Two bosons on a ring with a barrier

Two bosons (ħ = m = 1) move in the continuum on a ring of circumference 6, with −3 ≤ x ≤ 3, in the potential v(x) = χ[−0.5, 0.5], where χ is 1 on its interval and 0 elsewhere. They have the Gaussian repulsion w(r) = 2 exp(−4r²) along the chord r = (6/π)|sin(πΔx/6)|. E is the lowest level without flux. What does a flux Φ of half a quantum do?

Bounds, including those on one-particle levels, are rounded outwards (lower ones down, upper ones up). Tabulated gaps come from the printed numbers.

The lowest one-particle levels are:
Φ | orbital | free wavenumber | energy to first order in v | certified at least
0 | 1 | 0 | 0 + 0.167 | 0.092
0 | 2, 3 | ±(1/3)π | 0.548 + 0.167 ± 0.138 | 0.573, 0.847
0 | 4, 5 | ±(2/3)π | 2.193 + 0.167 ± 0.069 | 2.282, 2.469
½ | 1, 2 | ±(1/6)π | 0.137 + 0.167 ± 0.159 | 0.143, 0.371
Dropping w gives E ≥ 2 × 0.092 = 0.184.

A preliminary trial state gives E ≤ 0.41. Bazley's inequality w ≥ P[P(w + c)⁻¹P]⁻¹P − c holds for any projection P and shift c > 0. If P keeps the orbital products with energy under the cutoff 0.41 + c, all others stay at or above 0.41, and a finite matrix gives the bound. For the orbitals (1,1) alone, ⟨w⟩ ≈ 0.367 would become 1/3.533 − 0.2 ≈ 0.083 at c = 0.2. The cutoff 0.61 keeps one state and gives 0.267. The final trial state's main configurations in the first eight orbitals have these uncertified weights.
orbitals | energy | in that matrix's lowest state | in the final trial state
(1,1) | 2 × 0.092 = 0.184 | 1.0000 | 0.9099
(2,2) | 2 × 0.573 = 1.146 | left out | 0.0506
(1,3) | 0.092 + 0.847 = 0.939 | left out | 0.0245
(3,3) | 2 × 0.847 = 1.694 | left out | 0.0122
(4,4) | 2 × 2.282 = 4.564 | left out | 0.0009
(5,5) | 2 × 2.469 = 4.938 | left out | 0.0007
(2,4) | 0.573 + 2.282 = 2.855 | left out | 0.0006
all others | – | under 0.0005 | 0.0006

Rayleigh–Ritz gives upper bounds, and gaps are relative to w's effect, 0.223.
c | cutoff | states | lower | upper | gap | time
0.2 | 0.61 | 1 | 0.26 | 0.56 | 135% | 20 ms
1 | 1.41 | 4 | 0.369 | 0.443 | 33% | 20 ms
3 | 3.41 | 12 | 0.399 | 0.417 | 8.1% | 20 ms
10 | 10.41 | 34 | 0.40676 | 0.40747 | 0.32% | 20 ms
30 | 30.41 | 94 | 0.407060 | 0.407078 | 0.0081% | 30 ms
At the fixed cutoff 10.41, c = 0.5 gives 0.39939, c = 5 gives 0.40614, c = 10 gives 0.40676 and c = 11 gives only the omitted states' 10.41 − 11 = −0.59. Altogether 0.407060 ≤ E ≤ 0.407078. Even without w, the enclosures of the orbital energies would leave a gap of 6.2×10⁻⁶.

The same method encloses the other state.
state | bound without w | main orbitals and weight | lower | upper | minus E
lowest level at Φ = ½ | 0.286 | (1,1), 82% | 0.554262 | 0.554281 | [0.147184, 0.147221]
The flux raises the ground state by between 0.147184 and 0.147221.

Other repulsions give:
w | ground state at Φ = 0 | at Φ = ½ | shift
0.2 exp(−4r²) | [0.21925, 0.21926] | [0.32995, 0.32996] | [0.11069, 0.11071]
0.5 exp(−4r²) | [0.26478, 0.26480] | [0.38599, 0.38601] | [0.12119, 0.12123]
exp(−4r²) | [0.32555, 0.32557] | [0.45992, 0.45994] | [0.13435, 0.13439]
3 exp(−4r²) | [0.45699, 0.45701] | [0.60782, 0.60784] | [0.15081, 0.15085]